Density-matrix bounds for AlS₂⁻ as its Al–S bonds stretch, (12e, 10o)

The model geometry is linear, with these bond lengths in Å: each Al–S 2.05. From there Al–S1 and Al–S2 are set to r = 1.7, 2.05, 2.5, 3, 3.5, 4.1 and 5.1 Å, the pieces moving rigidly. At each point H is the Coulomb Hamiltonian of 12 electrons in the 10 natural orbitals of a ¹Ag CASSCF/cc-pVDZ solution, with 17 inner orbitals (6 ag, 1 b₂g, 1 b₃g, 5 b₁u, 2 b₂u, 2 b₃u) kept full. This finite model is defined by its integrals in double precision, and its lower bounds say nothing about the continuum.

Orbitals at 2.05 Å (D2h labels; main atomic weights; outer means beyond the valence shells):
1 (b₂u), 2 (b₃u): π(Al–S); S 3p 74%, Al 3p 26%
3 (b₂g), 4 (b₃g): nonbonding π; S 3p 98%
5 (ag): σ(Al–S); S 3p 65%, Al 3s 32%
6 (b₁u): σ(Al–S); S 3p 82%, Al 3p 15%
7 (ag): σ*(Al–S); Al 3s 53%, S 3p 34%
8 (b₂u), 9 (b₃u): π*(Al–S); Al 3p 70%, S 3p 25%
10 (b₁u): partly outer σ

E(r) is H's lowest singlet eigenvalue, in millihartree (mEh) from −1037.133 hartree. The correlation energy will mean its depth below the restricted Hartree–Fock solution of H that is reached from Φ, the closed-shell determinant of these orbitals with most weight in that state. How do the lower bounds hold up along this path, and do MP2 or coupled cluster fall below them?

Energy bounds are rounded outwards (lower ones down, upper ones up), and MP2, CCSD and CCSD(T) energies towards E. The bounds' gaps, and the percentages that follow, come from the printed numbers.

⟨H⟩ is linear in the one- and two-electron density matrices (the moments), so its minimum under conditions that every state obeys is a lower bound, here certified in interval arithmetic. The minimizing moments are called the optimum. With annihilators a, occupations n = a†a and their total N, ⟨B†B⟩ ≥ 0 for any linear combination B of monomials aa (D), a†a† (Q) or a†a (G). For aaa (T1) or a†aa (T2), the three-electron terms cancel in ⟨B†B + BB†⟩ ≥ 0. The moments are spin-invariant, and obey the sum rules ⟨X(N − 12)⟩ = ⟨XS_z⟩ = 0 for X = 1 or a†a.

Full CI gives the trial state Ψ (¹Ag), which is numerically exact, so the gaps below are the lower bounds' own slack.
r | natural occupations | weight of Φ | correlation energy | E ≤
1.7 Å | 1.99 1.99 1.99 1.99 1.98 1.98 0.02 0.02 0.02 0.01 | 0.97 | 49.8 | 136.823
2.05 Å | 1.98 1.98 1.98 1.98 1.98 1.97 0.04 0.03 0.03 0.01 | 0.94 | 64.1 | −65.793
2.5 Å | 1.97 1.97 1.97 1.97 1.95 1.91 0.12 0.06 0.06 0.03 | 0.88 | 90.1 | 1.319
3 Å | 1.97 1.97 1.97 1.97 1.92 1.68 0.34 0.07 0.07 0.05 | 0.75 | 111 | 114.86
3.5 Å | 2.00 2.00 1.99 1.99 1.88 1.01 0.99 0.06 0.06 0.03 | 0.47 | 224 | 150.656
4.1 Å | 2.00 2.00 1.99 1.99 1.88 1.01 1.00 0.05 0.05 0.04 | 0.47 | 232 | 191.32
5.1 Å | 2.00 2.00 1.94 1.93 1.89 1.00 1.00 0.15 0.05 0.05 | 0.43 | 236 | 246.1

Lower bounds, with each gap as a share of the correlation energy:
r | DQ | DQG | DQG+T1 | DQG+T1+T2
1.7 Å | −171 (618%) | 127.84 (18%) | 132.51 (8.7%) | 136.566 (0.52%)
2.05 Å | −683 (963%) | −75.59 (15%) | −71.82 (9.4%) | −66.233 (0.69%)
2.5 Å | −987 (1097%) | −17.22 (21%) | −10.83 (13%) | −0.352 (1.9%)
3 Å | −929 (940%) | 76.2 (35%) | 86.4 (26%) | 107.33 (6.8%)
3.5 Å | −836 (440%) | 130.5 (9.0%) | 135.36 (6.8%) | 149.004 (0.74%)
4.1 Å | −952 (493%) | 170.2 (9.1%) | 172.52 (8.1%) | 185.86 (2.4%)
5.1 Å | −1088 (565%) | 182.0 (27%) | 185.0 (26%) | 189.8 (24%)
mean seconds | 0.1 | 0.2 | 0.5 | 3.5

Next is the DQG optimum, uncertified. An eigenvalue is the least value of a condition's mean square over B with coefficients of norm 1 (– if above −10⁻⁵). At 3 Å, 3.5 Å, 4.1 Å and 5.1 Å another singlet is so close that the optimum may resemble a mixture of states.
r | DQG gap | largest difference from Ψ's occupations | T1 eigenvalue | T2 eigenvalue | gap closed by T1
1.7 Å | 8.983 | 0.0055 | −0.0034 | −0.0061 | 52%
2.05 Å | 9.797 | 0.012 | −0.0051 | −0.0078 | 38%
2.5 Å | 18.539 | 0.055 | −0.014 | −0.024 | 34%
3 Å | 38.66 | 0.36 | −0.034 | −0.050 | 26%
3.5 Å | 20.156 | 0.16 | −0.036 | −0.058 | 24%
4.1 Å | 21.12 | 0.17 | −0.032 | −0.068 | 11%
5.1 Å | 64.1 | 0.53 | −0.079 | −0.13 | 4.7%

At 2.05 Å, Ψ has the leading weights |2222220000⟩ 0.940, |2221211100⟩ 0.0062, |2212211010⟩ 0.0062 (digits are occupations of that point's natural orbitals, in order). The DQG optimum violates T1, for example on orbitals 6 [σ(Al–S)], 7 [σ*(Al–S)] and 10 [partly outer σ]. For B = a₁₀↑a₇↑a₆↑ (braces are anticommutators), {B†, B} = n₆↑n₇↑n₁₀↑ + (1−n₆↑)(1−n₇↑)(1−n₁₀↑) = 1 − n₆↑ − n₇↑ − n₁₀↑ + n₆↑n₇↑ + n₆↑n₁₀↑ + n₇↑n₁₀↑ has the rounded mean 0.000 in Ψ, but −0.003 in that optimum. Alone, this inequality gives E ≥ −75.19, closing 4.1% of the gap.

That optimum also violates T2, for example on orbitals 5, 6 [σ(Al–S)], 7 [σ*(Al–S)] and 10 [partly outer σ]. Take B₁ = a†₅↓a₁₀↑a₆↑ and B₂ = a†₅↓a₇↑a₅↑.
rounded mean of | Ψ | DQG
{B₁†, B₁} = (1−n₅↓)n₆↑n₁₀↑ + n₅↓(1−n₆↑)(1−n₁₀↑) = n₅↓ − n₅↓n₆↑ − n₅↓n₁₀↑ + n₆↑n₁₀↑ | 0.0107 | 0.0104
{B₂†, B₂} = n₅↑(1−n₅↓)n₇↑ + (1−n₅↑)n₅↓(1−n₇↑) | 0.0031 | 0.0001
{B₁†, B₂} = [(1−n₅↓) + n₅↓]a†₆↑a†₁₀↑a₇↑a₅↑ = a†₆↑a†₁₀↑a₇↑a₅↑ | 0.0042 | 0.0044
In the last column the cross term's size exceeds the Cauchy–Schwarz limit √(0.0104×0.0001) = 0.0010. For B = B₁ − 2B₂, ⟨B†B + BB†⟩ = 0.0104 + 4×0.0001 − 4×0.0044 = −0.0068, against 0.0063 in Ψ. Alone, this 2×2 block gives E ≥ −75.53, closing 0.6% of the gap.

At 5.1 Å, where the DQG gap is largest in mEh, Ψ has the leading weights |2222220000⟩ 0.429, |2222202000⟩ 0.428, |2212211100⟩ 0.044. The DQG optimum violates T2, for example on orbitals 3, 4 [σ(Al–S)], 5 [Al 3sσ] and 8 [σ*(Al–S)]. Take B₁ = a†₅↓a₈↑a₄↑ and B₂ = a†₃↓a₈↑a₄↑.
rounded mean of | Ψ | DQG
{B₁†, B₁} = n₄↑(1−n₅↓)n₈↑ + (1−n₄↑)n₅↓(1−n₈↑) = n₅↓ − n₄↑n₅↓ + n₄↑n₈↑ − n₅↓n₈↑ | 0.011 | −0.003
{B₂†, B₂} = (1−n₃↓)n₄↑n₈↑ + n₃↓(1−n₄↑)(1−n₈↑) | 0.020 | −0.010
{B₁†, B₂} = −[n₄↑n₈↑ − (1−n₄↑)(1−n₈↑)]a†₃↓a₅↓ = (1 − n₄↑ − n₈↑)a†₃↓a₅↓ | −0.009 | 0.033
The last column's −0.010 for B₂ is already impossible, and the cross term makes it worse. For B = B₁ − B₂, ⟨B†B + BB†⟩ = −0.003 − 0.010 − 2×0.033 = −0.079, against 0.049 in Ψ. Alone, this 2×2 block gains next to nothing.

That optimum also violates T1, for example on orbitals 3, 4 [σ(Al–S)] and 8 [σ*(Al–S)]. For B = a₈↑a₄↑a₃↑, {B†, B} = n₃↑n₄↑n₈↑ + (1−n₃↑)(1−n₄↑)(1−n₈↑) = 1 − n₃↑ − n₄↑ − n₈↑ + n₃↑n₄↑ + n₃↑n₈↑ + n₄↑n₈↑ has the mean 0.028 in Ψ, but −0.011 in that optimum. Alone, this inequality gains next to nothing.

MP2, CCSD (iterated from the CISD amplitudes) and CCSD(T) are floating-point values for the same H, on the restricted Hartree–Fock solution that Φ relaxes to. A value below a lower bound is marked with the first rung that shows it. A – means that the method was not run, the reference being too poor, or did not converge. A ? means that the printed bounds do not decide. Unmarked values lie above E.
r | HOMO–LUMO gap (hartree) | MP2 | CCSD | CCSD(T)
1.7 Å | 0.68 | 143.6 | 137.40 | 136.899
2.05 Å | 0.52 | −55.3 | −63.1 | −65.59
2.5 Å | 0.37 | 23.2 | 8.0 | 2.41
3 Å | 0.25 | 160.8 | 121.7 | 116.65
3.5 Å | 0.08 | 115.5 < DQG | 151.69 | 147.3 < DQG+T1+T2
4.1 Å | 0.07 | 107.8 < DQG | 191.64 | 188.4 ?
5.1 Å | 0.06 | 207.8 ? | – | –
MP2 is below this H's exact energy at 3.5 Å and 4.1 Å, at 4.1 Å by at least 185.86 − 107.8 = 78.06 mEh (34% of the correlation energy). CCSD(T) is below this H's exact energy at 3.5 Å, by at least 149.004 − 147.3 = 1.704 mEh (0.76% of the correlation energy).

One point's lower bound and another's upper bound enclose E(5.1 Å) − E(2.05 Å), which the trial energies put at 311.893.
conditions | at least | at most | width over that
DQG | 182.0 − (−65.793) = 247.793 | 246.1 − (−75.59) = 321.69 | 24%
DQG+T1 | 185.0 − (−65.793) = 250.793 | 246.1 − (−71.82) = 317.92 | 22%
DQG+T1+T2 | 189.8 − (−65.793) = 255.593 | 246.1 − (−66.233) = 312.333 | 18%
DQG proves that 2.05 Å is the lowest of these points in this orbital space, whereas DQ cannot rule out 1.7 Å, 2.5 Å, 3 Å, 3.5 Å, 4.1 Å or 5.1 Å.